Boundary terms in a cluster bound for the Hubbard model with correlated hopping on the stub chain at n = 1

Spin-½ electrons move on an infinite one-dimensional lattice with sites A, B and C in each cell. Each cell's bonds, with the far end's cell offset in brackets, are of two types:
  α (backbone): A–B, B–A(1), with t = 1, κ = 0.4
  β (stubs): A–C, with t = 1.5, κ = 0.6
Coordination numbers are 3 for A, 2 for B, and 1 for C.

  H = Σ_bonds [−t T_ij + κ(X_ij + X_ji)] + Σ_sites U d_i,

with T_ij = Σ_σ (c†_iσ c_jσ + h.c.), n_i = n_i↑ + n_i↓, d_i = n_i↑ n_i↓ and X_ij = Σ_σ (c†_iσ c_jσ + h.c.) n_i,−σ. Here U = 4. There is n = 1 electron per site, and e is the ground-state energy per site.

Take the cluster A0 B0 A1 B1 C1 A2, with sites numbered 1 to 6 in that order. Sites are named by position, so B1 is site B of cell 1. Which equalities between the means of equivalent operators raise its lower bound on e most, starting from equal weights?

Bounds are rounded outwards (lower ones down, upper ones up). Gaps and percentages come from the printed numbers.

Averaging a ground state over the lattice's symmetries keeps its energy and gives equivalent terms equal means. So if a cluster operator h has the same total coefficient, for each type of term, as one cell of H − μ Σ n_i, then 3e − 3μ = ⟨h⟩, which is at least the lowest level λ of h over all sectors of particle number and Sᶻ. Each bound has its own best μ, and a cluster's means refer to a mixture of the lowest states of h with the right density. The cluster has the bonds α 12 23 34 46, β 35. Equal weights give
  h = −0.5(T_12 + T_23 + T_34 + T_46) − 1.5 T_35 + (4/3)(d_1 + d_3 + d_6) + 2(d_2 + d_4) + 4 d_5 + 0.2(X_12 + X_21 + X_23 + X_32 + X_34 + X_43 + X_46 + X_64) + 0.6(X_35 + X_53) − μ[(1/3)(n_1 + n_3 + n_6) + 0.5(n_2 + n_4) + n_5],
and e ≥ −0.46380 at μ ≈ 1.99. The largest sector has 400 states. Some of the means that should agree are (uncertified)
  d_1 0.057, d_3 0.106;
  T_12 1.176, T_23 0.330;
  X_12 0.615, X_32 0.145;
  X_21 0.572, X_23 0.164;
  n_1 1.012, n_3 0.982.

Upper bounds come from trial states. Uncorrelated sites, filled at random so as to minimize just the on-site terms, have energy 0. A Hartree–Fock state (local spins up to 0.46, a net spin of 0.17 per site) gives e ≤ −0.24624. Matrix-product states of bond dimension 16 and 40 give e ≤ −0.31380 and −0.31381, the last with Sᶻ = 1/2 per cell. A gap is the distance from a lower bound to −0.31381, relative to the energy 0.31381 gained over the uncorrelated sites.

If operators F and G are equivalent in the lattice, a multiple of F − G may be added to h, and the best one forces ⟨F⟩ = ⟨G⟩. Below, operators are averaged over the permutations generated by (1 6)(2 4). We write S_i for the spin at i and Y_ij = Σ_σ (c†_iσ c_jσ + h.c.)(n_i,−σ − n_j,−σ)². For the five types of operator whose means disagree most, among simple ones on up to three orbitals, imposing just the most violated relation gives
  Y_12 − Y_23, with mean 0.916: e ≥ −0.40692;
  T_12 − T_23, with mean 0.846: e ≥ −0.41549;
  n_3 T_12 − n_1 T_23, with mean 0.804: e ≥ −0.42137;
  S_2·S_3 − S_1·S_2, with mean 0.613: e ≥ −0.38855;
  n_1 S_2·S_3 − n_3 S_1·S_2, with mean 0.605: e ≥ −0.38987.
Each step below makes such trials and keeps the best, reoptimizing all coefficients. An arrow is a translation, and ~ another symmetry.
step | F | G | their sites | ⟨F⟩, ⟨G⟩ before | both after | lower bound | its rise as a share of the starting gap
1 | S_2·S_3 | S_1·S_2 | B0 A1 ~ A0 B0 | −0.042, −0.655 | −0.169 | −0.38855 | 50%
2 | n_2 d_3 | n_2 d_1 | B0 A1 ~ B0 A0 | 0.094, 0.004 | 0.049 | −0.36242 | 17%
3 | n_1 | n_3 | A0 → A1 | 1.069, 0.880 | 0.975 | −0.33185 | 20%
4 | Y_12 | Y_23 | A0 B0 ~ B0 A1 | 0.611, 0.394 | 0.468 | −0.32676 | 3.4%
5 | d_3 | d_1 | A1 → A0 | 0.084, 0.058 | 0.081 | −0.31851 | 5.5%
6 | T_12 | T_23 | A0 B0 ~ B0 A1 | 0.556, 0.536 | 0.542 | −0.31813 | 0.3%
7 | X_32 | X_12 | A1 B0 ~ A0 B0 | 0.260, 0.237 | 0.255 | −0.31712 | 0.7%
8 | X_13 | X_31 | A0 A1 ~ A1 A0 | 0.004, −0.006 | 0.001 | −0.31703 | 0.1%
9 | X_23 | X_21 | B0 A1 ~ B0 A0 | 0.280, 0.274 | 0.278 | −0.31697 | 0.04%

At step 3 the largest mismatch, 0.241 between Y_12 and Y_23, would have gained 0.00707, against 0.03057 for the one kept. Steps 1, 2, 4 and 8 bring in operators that h did not contain. Rounded to three decimals, the final certificate, at μ = 2.993, adds to h
  0.153(S_2·S_3 − S_1·S_2) + 0.022(n_2 d_3 − n_2 d_1) + 1.876(n_1 − n_3) + 0.158(Y_12 − Y_23) + 2.51(d_3 − d_1) + 0.326(T_12 − T_23) + 0.264(X_32 − X_12) + 0.055(X_13 − X_31) + 0.065(X_23 − X_21).
With 0, 1, 2, … electrons the lowest levels are about 0.00, −4.58, −7.19, −8.67, −9.920, −9.930, −9.930, −9.923, −9.910, −9.38, −8.79, −7.28, −5.96. The proved minimum gives e ≥ [−9.92998 + 2.993 × 3]/3 ≥ −0.31700. A separate certificate, not shown, has less rounded coefficients, and its own minimum over all particle numbers gives −0.31697.

Optimizing the weights of H's terms imposes 5 relations and gives −0.32687. Whole families, with P_ij = c†_i↑ c†_i↓ c_j↓ c_j↑ + h.c., S_ij = ½ c†_i σ c_j + h.c. (σ being the Pauli matrices) and R_kij = c†_k↑ c†_k↓ (c_i↓ c_j↑ + c_j↓ c_i↑) + h.c., add to that:
family | more relations | lower bound | share of that gap closed
+ S_i·S_j | 1 | −0.31776 | 70%
+ n_k S_i·S_j | 1 | −0.31796 | 68%
+ P_ij | 1 | −0.32356 | 25%
+ d_k S_i·S_j | 1 | −0.32385 | 23%
+ n_i n_j | 1 | −0.32417 | 21%
+ n_i d_j | 3 | −0.32457 | 18%
+ Y_ij | 1 | −0.32473 | 16%
+ X_ij | 1 | −0.32597 | 6.9%
+ d_i d_j | 1 | −0.32668 | 1.5%
+ R_kij | 1 | −0.32685 | 0.2%
+ d_k T_ij | 1 | −0.32685 | 0.2%
+ the families on up to two orbitals together | 9 | −0.31696 | 76%
+ the families on up to three orbitals together | 15 | −0.31694 | 76%
The first eight families' largest mismatches at the optimized weights are S_2·S_3 −0.181 against S_1·S_2 −0.497; n_1 S_2·S_3 −0.178 against n_3 S_1·S_2 −0.490; P_23 0.035 against P_12 0.023; d_1 S_2·S_3 −0.014 against d_3 S_1·S_2 −0.036; n_1 n_2 0.962 against n_2 n_3 0.951; n_1 d_2 0.023 against n_3 d_2 0.017; Y_12 0.510 against Y_23 0.461; X_31 0.022 against X_13 −0.003.
The families S_k·S_ij and n_k T_ij, with two relations in all, gain next to nothing alone and have no row. The last row took 0.6 s from a warm start, and the nine chosen relations reach 99.98% of its gain over their starting point.

The gap 0.00313 of the best bound splits among the terms of H by the difference of their uncertified means:
term | coefficient per site | mean in the bound | in the best trial state | part of the gap
d_i on A | 4/3 | 0.07895 | 0.07803 | −0.00123
d_i on B | 4/3 | 0.04138 | 0.03742 | −0.00528
d_i on C | 4/3 | 0.06571 | 0.06663 | 0.00123
T_ij on α bonds | −2/3 | 0.54113 | 0.49918 | 0.02797
X_ij on α bonds with i on A | 4/15 | 0.25533 | 0.23506 | −0.00541
X_ij on α bonds with i on B | 4/15 | 0.27777 | 0.25511 | −0.00604
T_ij on β bonds | −0.5 | 1.15620 | 1.18370 | −0.01375
X_ij on β bonds with i on A | 0.2 | 0.55653 | 0.57028 | 0.00275
X_ij on β bonds with i on C | 0.2 | 0.60206 | 0.61649 | 0.00289

Result: −0.31694 ≤ e ≤ −0.31381, a gap of 1.0%. The lower bound comes from adding the families on up to three orbitals together, by a separate certificate that is not shown. The best mean-field energy found, −0.24624, is too high by 0.06757 to 0.07070.